Is the ground state in a magnetic field rotationally symmetric?

(a) A particle in the plane has H = −∇² − BL + B²r²/4 + v, with L its angular momentum, B = 2 and v = r²/4 − 2r. Let E(m) be its lowest energy with L = m. Without a field the ground state has m = 0. Prove or refute that it still has.
(b) As in (a), with v = r² − 2r.
(c) As in (a), with v = 2r² − 2r.

Bounds are rounded outwards (lower ones down, upper ones up). Differences and percentages come from the rounded numbers as printed.

(a) For ψ = rᵐe^(imθ)f(r) with m ≥ 0, f is a radial function in 2m + 2 dimensions with V = v + B²r²/4 − mB, and E(−m) = E(m) + 2mB.

For m = 5, V = 5r²/4 − 2r − 10. The state f = e^(−a²r²/2) has ⟨rⁿ⁺²⟩/⟨rⁿ⟩ = (n + 12)/(2a²) and ⟨r⟩ = 693√π/(512a), and kinetic energy 6a². So ⟨H⟩ = 6a² + 15/(2a²) − 693√π/(256a) − 10, which has a minimum near a = 0.964, and a = 1 gives E(5) ≤ 6 + 15/2 − 693√π/256 − 10 = 7/2 − 693√π/256 < −1.29.

For m = 0, V = 5r²/4 − 2r. For real W(r), integrating ‖ψ′ + Wψ‖² by parts gives H = A†A + U, with A = d/dr + W and U = V + div W − W², where div W = W′ + W/r (it is enough to treat ψ that vanish near r = 0). As A†A ≥ 0, E(0) ≥ inf U, and a number lies under U if the difference can be written with no negative term. With W = ar, U = (5/4 − a²)r² − 2r + 2a, and inf U is largest near a = 0.661. For W = r/2,
  div W = 1 and W² = r²/4
  U = r² − 2r + 1
  U = (r − 1)² ≥ 0
so E(0) ≥ 0.

So the claim is false. Uncertified, the levels for m = 0 to 5 are 0.353, −0.255, −0.648, −0.936, −1.157 and −1.333. The proved E(0) − E(5) ≥ 1.29 is 77% of the numerical difference.

(b) For m = 0, V = 2r² − 2r. The state ψ = e^(−a²r²/2) has ⟨rⁿ⁺²⟩/⟨rⁿ⟩ = (n + 2)/(2a²) and ⟨r⟩ = √π/(2a), and kinetic energy a². So ⟨H⟩ = a² + 2/a² − √π/a, which has a minimum near a = 1.02, and a = 1 gives E(0) ≤ 1 + 2 − √π = 3 − √π < 1.228.

For m = 1, V = 2r² − 2r − 2. For real W(r), integrating ‖f′ + Wf‖² by parts gives H = A†A + U, with A = d/dr + W and U = V + div W − W², where div W = W′ + 3W/r (it is enough to treat f that vanish near r = 0). As A†A ≥ 0, E(1) ≥ inf U, and a number lies under U if the difference can be written with no negative term. With W = kr + b + a/r, U = (2 − k²)r² − (2bk + 2)r − 2ak − b² + 4k − 2 + (3b − 2ab)/r + (2a − a²)/r², and inf U is largest near a = 0.109, b = −0.349 and k = 1.32. For W = 4r/3 − 11/30 + 7/(60r),
  div W = 16/3 − 11/(10r) + 7/(30r²) and W² = 16r²/9 − 44r/45 + 401/900 − 77/(900r) + 49/(3600r²)
  U = 2r²/9 − 46r/45 + 2599/900 − 913/(900r) + 791/(3600r²)
  r²(U − 63/50) = 2r⁴/9 − 46r³/45 + 293r²/180 − 913r/900 + 791/3600 = (2/9)(r² − 23r/10 + 19/20)² + (3/100)(r − 13/18)² + 19/5400 ≥ 0
so E(1) ≥ 63/50 = 1.26.

With the same W, each further unit of m adds 2W/r − B = 2/3 − 11/(15r) + 7/(30r²) to U, and 2r²/3 − 11r/15 + 7/30 = (2/3)(r − 11/20)² + 19/600 ≥ 0. So the bound holds for every m ≥ 1, and the claim is true here.

Uncertified, the levels for m = 0 to 2 are 1.2184, 1.2947 and 1.5626. The proved E(1) − E(0) ≥ 1.26 − 1.228 = 0.032 is 42% of the numerical difference.

(c) For m = 0, V = 3r² − 2r. The state ψ = e^(−a²r²/2) has ⟨rⁿ⁺²⟩/⟨rⁿ⟩ = (n + 2)/(2a²) and ⟨r⟩ = √π/(2a), and kinetic energy a². So ⟨H⟩ = a² + 3/a² − √π/a, which has a minimum near a = 1.18, and a = 5/4 gives E(0) ≤ 25/16 + 48/25 − 4√π/5 = 1393/400 − 4√π/5 < 2.07.

For m = 1, V = 3r² − 2r − 2. With W = ar, U = (3 − a²)r² − 2r + 4a − 2, and inf U is largest near a = 1.46. For W = 3r/2,
  div W = 6 and W² = 9r²/4
  U = 3r²/4 − 2r + 4
  U − 8/3 = 3r²/4 − 2r + 4/3 = (3/4)(r − 4/3)² ≥ 0
so E(1) ≥ 8/3 > 2.66.

With the same W, each further unit of m adds 2W/r − B = 1 to U. So the bound holds for every m ≥ 1, and the claim is true here.

Uncertified, the levels for m = 0 to 2 are 2.041, 2.826 and 3.784. The proved E(1) − E(0) ≥ 2.66 − 2.07 = 0.59 is 75% of the numerical difference.